Bazley against Temple for masses 1.2, 1 and ∞ and charges −1, −1 and 10

In the 3D continuum (ħ = 1), three particles with masses 1.2, 1 and ∞ and charges −1, −1 and 10 have
H = 5p₁²/12 + p₂²/2 + 1/r₁₂ − 10/r₁₃ − 10/r₂₃.
E is the bottom of the spectrum, with particle 3 fixed.

Final and intermediate bounds are rounded outwards (lower ones down, upper ones up). Gaps come from the printed bounds.

1. Bazley's projection. Without 1/r₁₂ the ground state is exp(−12r₁₃ − 10r₂₃), at −60 − 50 = −110, and the next level is 75/2 higher. That alone gives E ≥ −110. The bare ground state has ⟨r₁₂⟩ = 3/24 + 3/20 − (3·12² + 7·12·10 + 3·10²)/(2·22³) ≤ 0.2012, so by Cauchy–Schwarz 1/r₁₂ is at least 1/0.2012 times its projector. That lifts this one state and leaves the next level where it is.
E ≥ −110 + min(1/0.2012, 75/2) = −52830/503 ≥ −105.030. It also shows that H's second level is at least −72.5.

2. Unscreened exponents. For ψ = exp(−12r₁₃ − 10r₂₃),
Hψ/ψ = −110 + 1/r₁₂.
1/r₁₃ has mean and standard deviation 12, and 1/r₂₃ has 10, independently. Particle 2's cloud has the potential 1/r − (10 + 1/r)e^(−20r), and ⟨1/r₁₂²⟩ = ∫k dk/((1 + k²/576)(1 + k²/400))².
⟨1/r₁₂⟩ = 12·10·(12² + 3·12·10 + 10²)/22³ ≈ 6.80691
⟨1/r₁₂²⟩ = 2·120²·244/44² − 8·120⁴·ln(12/10)/44³ ≈ 79.2075, so Var(1/r₁₂) ≈ 32.873
⟨1/(r₁₂r₁₃)⟩ = 12²·10·32/22² ≈ 95.2066, so their covariance is about 13.524
⟨1/(r₁₂r₂₃)⟩ = 10²·12·34/22² ≈ 84.2975, so their covariance is about 16.228
H's mean is −110 + 6.80691, between −103.194 and −103.193, so E ≤ −103.193. Its variance, about 32.873, is at most 32.88.
Temple's inequality, mean − variance/(second level − mean), gives E ≥ −103.194 − 32.88/(103.193 − 72.5) ≥ −104.266.

3. Screened exponents. For ψ = exp(−11.7r₁₃ − 9.6r₂₃),
Hψ/ψ = −103.1175 − 0.25/r₁₃ − 0.4/r₂₃ + 1/r₁₂.
1/r₁₃ has mean and standard deviation 11.7, and 1/r₂₃ has 9.6, independently.
⟨1/r₁₂⟩ = 11.7·9.6·(11.7² + 3·11.7·9.6 + 9.6²)/21.3³ ≈ 6.57873
⟨1/r₁₂²⟩ = 2·112.32²·229.05/44.73² − 8·112.32⁴·ln(11.7/9.6)/44.73³ ≈ 74.0078, so Var(1/r₁₂) ≈ 30.728
⟨1/(r₁₂r₁₃)⟩ = 11.7²·9.6·30.9/21.3² ≈ 89.5040, so their covariance is about 12.533
⟨1/(r₁₂r₂₃)⟩ = 9.6²·11.7·33/21.3² ≈ 78.4302, so their covariance is about 15.274
H's mean is −103.1175 − 0.25·11.7 − 0.4·9.6 + 6.57873, between −103.304 and −103.303, so E ≤ −103.303. Its variance, about (0.25·11.7)² + (0.4·9.6)² + 30.728 − 0.5·12.533 − 0.8·15.274, is at most 35.55.
Temple's inequality gives E ≥ −103.304 − 35.55/(103.303 − 72.5) ≥ −104.459.

4. Retuned exponents, aimed at Temple's bound. For ψ = exp(−11.9r₁₃ − 9.9r₂₃),
Hψ/ψ = −129611/1200 − 1/(12r₁₃) − 0.1/r₂₃ + 1/r₁₂.
1/r₁₃ has mean and standard deviation 11.9, and 1/r₂₃ has 9.9, independently.
⟨1/r₁₂⟩ = 11.9·9.9·(11.9² + 3·11.9·9.9 + 9.9²)/21.8³ ≈ 6.74379
⟨1/r₁₂²⟩ = 2·117.81²·239.62/43.6² − 8·117.81⁴·ln(11.9/9.9)/43.6³ ≈ 77.7477, so Var(1/r₁₂) ≈ 32.269
⟨1/(r₁₂r₁₃)⟩ = 11.9²·9.9·31.7/21.8² ≈ 93.5137, so their covariance is about 13.263
⟨1/(r₁₂r₂₃)⟩ = 9.9²·11.9·33.7/21.8² ≈ 82.7055, so their covariance is about 15.942
H's mean is −129611/1200 − (1/12)·11.9 − 0.1·9.9 + 6.74379, between −103.248 and −103.247, so E ≤ −103.247. Its variance, about ((1/12)·11.9)² + (0.1·9.9)² + 32.269 − (1/6)·13.263 − 0.2·15.942, is at most 28.84.
Temple's inequality gives E ≥ −103.248 − 28.84/(103.247 − 72.5) ≥ −104.186.

Result: −104.186 ≤ E ≤ −103.303. Relative to the trial state's total binding, 103.303, the gaps are 6.5% (no repulsion), 1.7% (Bazley), 0.93% (Temple, unscreened exponents), 1.1% (Temple, screened exponents) and 0.85% (Temple, retuned exponents). A large basis gives −103.367 (uncertified), 0.819 above the lower bound and 0.064 below the upper. By Eckart's inequality, the ground state's weight in exp(−11.7r₁₃ − 9.6r₂₃) is at least (103.303 − 72.5)/(104.186 − 72.5) ≥ 0.972.

Second case. Three particles with masses 1.2, 1 and ∞ and charges −3/4, −1 and 10 have
H = 5p₁²/12 + p₂²/2 + 3/(4r₁₂) − 15/(2r₁₃) − 10/r₂₃.

1. Bazley's projection. Without 3/(4r₁₂) the ground state is exp(−9r₁₃ − 10r₂₃), at −135/4 − 50 = −335/4, and the next level is 405/16 higher. That alone gives E ≥ −83.75. The bare ground state has ⟨r₁₂⟩ = 3/18 + 3/20 − (3·9² + 7·9·10 + 3·10²)/(2·19³) ≤ 0.2312, so by Cauchy–Schwarz 3/(4r₁₂) is at least (3/4)/0.2312 times its projector.
E ≥ −335/4 + min((3/4)/0.2312, 405/16) ≥ −80.507. It also shows that H's second level is at least −58.438.

2. Unscreened exponents. For ψ = exp(−9r₁₃ − 10r₂₃),
Hψ/ψ = −83.75 + 3/(4r₁₂).
1/r₁₃ has mean and standard deviation 9, and 1/r₂₃ has 10, independently. Particle 2's cloud has the potential 1/r − (10 + 1/r)e^(−20r), and ⟨1/r₁₂²⟩ = ∫k dk/((1 + k²/324)(1 + k²/400))².
⟨1/r₁₂⟩ = 9·10·(9² + 3·9·10 + 10²)/19³ ≈ 5.91777
⟨1/r₁₂²⟩ = 2·90²·181/19² − 8·90⁴·ln(10/9)/19³ ≈ 59.8006, so Var(1/r₁₂) ≈ 24.781
⟨1/(r₁₂r₁₃)⟩ = 9²·10·29/19² ≈ 65.0693, so their covariance is about 11.809
⟨1/(r₁₂r₂₃)⟩ = 10²·9·28/19² ≈ 69.8061, so their covariance is about 10.628
H's mean is −83.75 + (3/4)·5.91777, between −79.312 and −79.311, so E ≤ −79.311. Its variance, about (9/16)·24.781, is at most 13.94.
Temple's inequality, mean − variance/(second level − mean), gives E ≥ −79.312 − 13.94/(79.311 − 58.438) ≥ −79.980.

3. Screened exponents. For ψ = exp(−8.7r₁₃ − 9.8r₂₃),
Hψ/ψ = −79.5575 − 0.25/r₁₃ − 0.2/r₂₃ + 3/(4r₁₂).
1/r₁₃ has mean and standard deviation 8.7, and 1/r₂₃ has 9.8, independently.
⟨1/r₁₂⟩ = 8.7·9.8·(8.7² + 3·8.7·9.8 + 9.8²)/18.5³ ≈ 5.756737
⟨1/r₁₂²⟩ = 2·85.26²·171.73/20.35² − 8·85.26⁴·ln(9.8/8.7)/20.35³ ≈ 56.59898, so Var(1/r₁₂) ≈ 23.459
⟨1/(r₁₂r₁₃)⟩ = 8.7²·9.8·28.3/18.5² ≈ 61.33489, so their covariance is about 11.251
⟨1/(r₁₂r₂₃)⟩ = 9.8²·8.7·27.2/18.5² ≈ 66.40440, so their covariance is about 9.9884
H's mean is −79.5575 − 0.25·8.7 − 0.2·9.8 + (3/4)·5.756737, between −79.375 and −79.374, so E ≤ −79.374. Its variance, about (0.25·8.7)² + (0.2·9.8)² + (9/16)·23.459 − 0.375·11.251 − 0.3·9.9884, is at most 14.56.
Temple's inequality gives E ≥ −79.375 − 14.56/(79.374 − 58.438) ≥ −80.071.

4. Retuned exponents, aimed at Temple's bound. For ψ = exp(−8.9r₁₃ − 9.9r₂₃),
Hψ/ψ = −98411/1200 − 1/(12r₁₃) − 0.1/r₂₃ + 3/(4r₁₂).
1/r₁₃ has mean and standard deviation 8.9, and 1/r₂₃ has 9.9, independently.
⟨1/r₁₂⟩ = 8.9·9.9·(8.9² + 3·8.9·9.9 + 9.9²)/18.8³ ≈ 5.85506
⟨1/r₁₂²⟩ = 2·88.11²·177.22/18.8² − 8·88.11⁴·ln(9.9/8.9)/18.8³ ≈ 58.5406, so Var(1/r₁₂) ≈ 24.259
⟨1/(r₁₂r₁₃)⟩ = 8.9²·9.9·28.7/18.8² ≈ 63.6768, so their covariance is about 11.567
⟨1/(r₁₂r₂₃)⟩ = 9.9²·8.9·27.7/18.8² ≈ 68.3635, so their covariance is about 10.398
H's mean is −98411/1200 − (1/12)·8.9 − 0.1·9.9 + (3/4)·5.85506, between −79.350 and −79.349, so E ≤ −79.349. Its variance, about ((1/12)·8.9)² + (0.1·9.9)² + (9/16)·24.259 − 0.125·11.567 − 0.15·10.398, is at most 12.18.
Temple's inequality gives E ≥ −79.350 − 12.18/(79.349 − 58.438) ≥ −79.933.

Result: −79.933 ≤ E ≤ −79.374. Relative to the trial state's total binding, 79.374, the gaps are 5.5% (no repulsion), 1.4% (Bazley), 0.76% (Temple, unscreened exponents), 0.88% (Temple, screened exponents) and 0.70% (Temple, retuned exponents). A large basis gives −79.411 (uncertified). By Eckart's inequality, the ground state's weight in exp(−8.7r₁₃ − 9.8r₂₃) is at least (79.374 − 58.438)/(79.933 − 58.438) ≥ 0.973.

Third case. Three particles with masses 1.2, 1 and ∞ and charges −3/2, −1 and 10 have
H = 5p₁²/12 + p₂²/2 + 3/(2r₁₂) − 15/r₁₃ − 10/r₂₃.

1. Bazley's projection. Without 3/(2r₁₂) the ground state is exp(−18r₁₃ − 10r₂₃), at −135 − 50 = −185, and the next level is 75/2 higher. That alone gives E ≥ −185. The bare ground state has ⟨r₁₂⟩ = 3/36 + 3/20 − (3·18² + 7·18·10 + 3·10²)/(2·28³) ≤ 0.1757, so by Cauchy–Schwarz 3/(2r₁₂) is at least (3/2)/0.1757 times its projector.
E ≥ −185 + min((3/2)/0.1757, 75/2) ≥ −176.47. It also shows that H's second level is at least −147.5.

2. Unscreened exponents. For ψ = exp(−18r₁₃ − 10r₂₃),
Hψ/ψ = −185 + 3/(2r₁₂).
1/r₁₃ has mean and standard deviation 18, and 1/r₂₃ has 10, independently. Particle 2's cloud has the potential 1/r − (10 + 1/r)e^(−20r), and ⟨1/r₁₂²⟩ = ∫k dk/((1 + k²/1296)(1 + k²/400))².
⟨1/r₁₂⟩ = 18·10·(18² + 3·18·10 + 10²)/28³ ≈ 7.904519
⟨1/r₁₂²⟩ = 2·180²·424/224² − 8·180⁴·ln(18/10)/224³ ≈ 108.3833, so Var(1/r₁₂) ≈ 45.902
⟨1/(r₁₂r₁₃)⟩ = 18²·10·38/28² ≈ 157.0408, so their covariance is about 14.759
⟨1/(r₁₂r₂₃)⟩ = 10²·18·46/28² ≈ 105.6122, so their covariance is about 26.567
H's mean is −185 + (3/2)·7.904519, between −173.15 and −173.14, so E ≤ −173.14. Its variance, about (9/4)·45.902, is at most 103.3.
Temple's inequality, mean − variance/(second level − mean), gives E ≥ −173.15 − 103.3/(173.14 − 147.5) ≥ −177.18.

3. Screened exponents. For ψ = exp(−17.8r₁₃ − 9r₂₃),
Hψ/ψ = −10351/60 − 1/(6r₁₃) − 1/r₂₃ + 3/(2r₁₂).
1/r₁₃ has mean and standard deviation 17.8, and 1/r₂₃ has 9, independently.
⟨1/r₁₂⟩ = 17.8·9·(17.8² + 3·17.8·9 + 9²)/26.8³ ≈ 7.3108897
⟨1/r₁₂²⟩ = 2·160.2²·397.84/235.84² − 8·160.2⁴·ln(17.8/9)/235.84³ ≈ 93.197367, so Var(1/r₁₂) ≈ 39.748
⟨1/(r₁₂r₁₃)⟩ = 17.8²·9·35.8/26.8² ≈ 142.13334, so their covariance is about 12.000
⟨1/(r₁₂r₂₃)⟩ = 9²·17.8·44.6/26.8² ≈ 89.530352, so their covariance is about 23.732
H's mean is −10351/60 − (1/6)·17.8 − 9 + (3/2)·7.3108897, between −173.52 and −173.51, so E ≤ −173.51. Its variance, about ((1/6)·17.8)² + (9)² + (9/4)·39.748 − 0.5·12.000 − 3·23.732, is at most 102.1.
Temple's inequality gives E ≥ −173.52 − 102.1/(173.51 − 147.5) ≥ −177.45.

4. Retuned exponents, aimed at Temple's bound. For ψ = exp(−17.9r₁₃ − 9.6r₂₃),
Hψ/ψ = −215501/1200 − 1/(12r₁₃) − 0.4/r₂₃ + 3/(2r₁₂).
1/r₁₃ has mean and standard deviation 17.9, and 1/r₂₃ has 9.6, independently.
⟨1/r₁₂⟩ = 17.9·9.6·(17.9² + 3·17.9·9.6 + 9.6²)/27.5³ ≈ 7.668603
⟨1/r₁₂²⟩ = 2·171.84²·412.57/228.25² − 8·171.84⁴·ln(17.9/9.6)/228.25³ ≈ 102.2018, so Var(1/r₁₂) ≈ 43.394
⟨1/(r₁₂r₁₃)⟩ = 17.9²·9.6·37.1/27.5² ≈ 150.8988, so their covariance is about 13.631
⟨1/(r₁₂r₂₃)⟩ = 9.6²·17.9·45.4/27.5² ≈ 99.03437, so their covariance is about 25.416
H's mean is −215501/1200 − (1/12)·17.9 − 0.4·9.6 + (3/2)·7.668603, between −173.42 and −173.41, so E ≤ −173.41. Its variance, about ((1/12)·17.9)² + (0.4·9.6)² + (9/4)·43.394 − 0.25·13.631 − 1.2·25.416, is at most 80.71.
Temple's inequality gives E ≥ −173.42 − 80.71/(173.41 − 147.5) ≥ −176.54.

Result: −176.47 ≤ E ≤ −173.51. Relative to the trial state's total binding, 173.51, the gaps are 6.6% (no repulsion), 1.7% (Bazley), 2.1% (Temple, unscreened exponents), 2.3% (Temple, screened exponents) and 1.7% (Temple, retuned exponents). A large basis gives −173.63 (uncertified). By Eckart's inequality, the ground state's weight in exp(−17.8r₁₃ − 9r₂₃) is at least (173.51 − 147.5)/(176.47 − 147.5) ≥ 0.89.